Handy–Bessis bounds for a symmetric top in the potential −12 cos θ − 30 cos⁶θ, with M = 1 and K = −1

A symmetric top, whose axis is at an angle θ to a field, has H = J² + V with V = −12 cos θ − 30 cos⁶θ. Energies are in units of the rotational constant B, and leave out the constant (A − B)K². The angular momentum is M = 1 about the field and K = −1 about the axis, and J is not truncated. Bound the lowest level of this sector, E₀.

Bounds, including derived ones, are rounded outwards (lower ones down, upper ones up). Widths and widening factors come from the printed numbers, and keep two significant digits.

Let z = cos θ, with a prime for d/dz. The lowest state has no node, so μₜ = ∫zᵗ Gψ dz, with G = (1 − z), are the moments of a positive measure. For a test function Gh, (H − E)Gh = GR with
  R = (z² − 1)h″ + (4z + 2)h′ + (−30z⁶ − 12z + 2 − E)h.
At E = E₀, ∫GRψ dz = 0. Taking h = zᵗ gives
  −30μₜ₊₆ − 12μₜ₊₁ + [(t + 1)(t + 2) − E]μₜ + 2tμₜ₋₁ − t(t − 1)μₜ₋₂ = 0
With μ₀ = 1, in terms of E, μ₁, μ₂, μ₃ and μ₄,
  μ₆ = (2 − E − 12μ₁)/30
  μ₇ = (2 + 6μ₁ − Eμ₁ − 12μ₂)/30
  μ₈ = (−2 + 4μ₁ + 12μ₂ − Eμ₂ − 12μ₃)/30
  μ₉ = (−6μ₁ + 6μ₂ + 20μ₃ − Eμ₃ − 12μ₄)/30

Their Hankel matrix must be positive, also when weighted by 1 − z². For instance,
  μ₄μ₆ − μ₅² = (2μ₄ − Eμ₄ − 12μ₁μ₄ − 30μ₅²)/30 ≥ 0
  μ₆μ₈ − μ₇² = (−8 + 2E + 8μ₁ + 72μ₂ − 14Eμ₂ + E²μ₂ − 24μ₃ + 12Eμ₃ − 84μ₁² + 12Eμ₁² − E²μ₁² − 12Eμ₁μ₂ + 144μ₁μ₃ − 144μ₂²)/900 ≥ 0
Where that fails, some h has R > 0, which the integral above forbids at E₀. At E = −3.3,
  h = z⁸ + z⁷ − 0.5z⁶ − 0.6z⁵ + 0.4z⁴ + 0.37z³ + 0.14z² + 0.09z + 0.064
  h′ = 8z⁷ + 7z⁶ − 3z⁵ − 3z⁴ + 1.6z³ + 1.11z² + 0.28z + 0.09
  h″ = 56z⁶ + 42z⁵ − 15z⁴ − 12z³ + 4.8z² + 2.22z + 0.28
  R = −30z¹⁴ − 30z¹³ + 15z¹² + 18z¹¹ − 12z¹⁰ − 23.1z⁹ + 77.1z⁸ + 94.6z⁷ − 66.37z⁶ − 79.98z⁵ + 17.88z⁴ + 22.141z³ − 1.518z² − 1.591z + 0.2392
R is positive for −1 < z < 1, with minimum 0.021 at z ≈ −0.862. As h > 0 too, the local energy E + R/h exceeds E, and E₀ > −3.3 (Barta).
At E = 0,
  h = −z⁶ − 0.4z³ − 0.5z² − 0.2z − 0.1
  h′ = −6z⁵ − 1.2z² − z − 0.2
  h″ = −30z⁴ − 2.4z − 1
  R = 30z¹² + 12z⁹ + 15z⁸ + 18z⁷ − 53z⁶ − 12z⁵ + 34.8z⁴ − 2z³ − 6z² + 0.4z + 0.4
R is positive for −1 < z < 1, with minimum 0.045 at z ≈ −0.891. Here h < 0, so the local energy E + R/h is below E, and E₀ < 0.
At E = −1.4,
  h = −z⁸ + 0.4z⁶ − 0.4z⁴ − 0.1z³ − 0.2z² − 0.04z − 0.075
  h′ = −8z⁷ + 2.4z⁵ − 1.6z³ − 0.3z² − 0.4z − 0.04
  h″ = −56z⁶ + 12z⁴ − 4.8z² − 0.6z − 0.4
  R = 30z¹⁴ − 12z¹² + 12z¹⁰ + 15z⁹ − 85.4z⁸ − 19.6z⁷ + 81.21z⁶ + 9.6z⁵ − 23.36z⁴ − 2.94z³ + 2z² + 0.404z + 0.065
R is positive for −1 < z < 1, with minimum 0.012 at z ≈ −0.924. Here h < 0, so the local energy E + R/h is below E, and E₀ < −1.4.
The table has the best bounds found as more moments are used, each with an exactly checked h. Diagonalization guides the search for E. The interval's width is relative to the first excitation energy in this sector, E₁ − E₀ ≈ 0.943.

moments up to | matrix size | E₀ | width | seconds
z⁶ | 4 | [−40.24, 7.85] | 51 | 0.04
z⁸ | 5 | [−22.90, 2.89] | 27 | 0.04
z¹⁰ | 6 | [−12.85, 1.03] | 15 | 0.05
z¹² | 7 | [−6.32, −0.54] | 6.1 | 0.05
z¹⁴ | 8 | [−2.98, −1.66] | 1.4 | 0.06
z¹⁶ | 9 | [−2.33, −2.09] | 0.25 | 0.08
z²⁰ | 11 | [−2.2182, −2.2103] | 0.0084 | 0.1
z²⁴ | 13 | [−2.21422, −2.21403] | 2.0×10⁻⁴ | 0.2
z²⁸ | 15 | [−2.2141277, −2.2141247] | 3.2×10⁻⁶ | 0.3
z³² | 17 | [−2.214126182, −2.214126146] | 3.8×10⁻⁸ | 0.4

With moments up to z¹⁶: leaving out the matrix weighted by 1 − z² widens the interval to [−115.50, −2.09], by a factor of 470.

E₀ is concave in the coefficient of z in V, with slope ⟨z⟩. The same method gives E₀ ≥ −1.82508705 at −12.5 and E₀ ≥ −2.65888114 at −11.5. The chords to E₀ ≤ −2.214126146 at −12 put ⟨z⟩ in [−0.89, −0.77], and diagonalization gives −0.87.

Let E* be the lowest level for M = 2. With test functions (1 − z)^(3/2) (1 + z)^(1/2) h,
  R = (z² − 1)h″ + (6z + 2)h′ + (−30z⁶ − 12z + 6 − E)h
  −30μₜ₊₆ − 12μₜ₊₁ + [(t + 2)(t + 3) − E]μₜ + 2tμₜ₋₁ − t(t − 1)μₜ₋₂ = 0
  μ₆ = (6 − E − 12μ₁)/30
  μ₇ = (2 + 12μ₁ − Eμ₁ − 12μ₂)/30
  μ₈ = (−2 + 4μ₁ + 20μ₂ − Eμ₂ − 12μ₃)/30
At E = 6.6,
  h = −z⁴ − 2z³ − 4z² − 4.5z − 2.4
  h′ = −4z³ − 6z² − 8z − 4.5
  h″ = −12z² − 12z − 8
  R = 30z¹⁰ + 60z⁹ + 120z⁸ + 135z⁷ + 72z⁶ + 12z⁵ − 11.4z⁴ − 6.8z³ + 0.4z² + 0.5z + 0.44
R is positive for −1 < z < 1, with minimum 0.39 at z ≈ −0.172. Here h < 0, so the local energy E + R/h is below E, and E* < 6.6.
Moments up to z³² put E* in [5.722312368, 5.722312380], and E* − E₀ in [7.936438514, 7.936438562].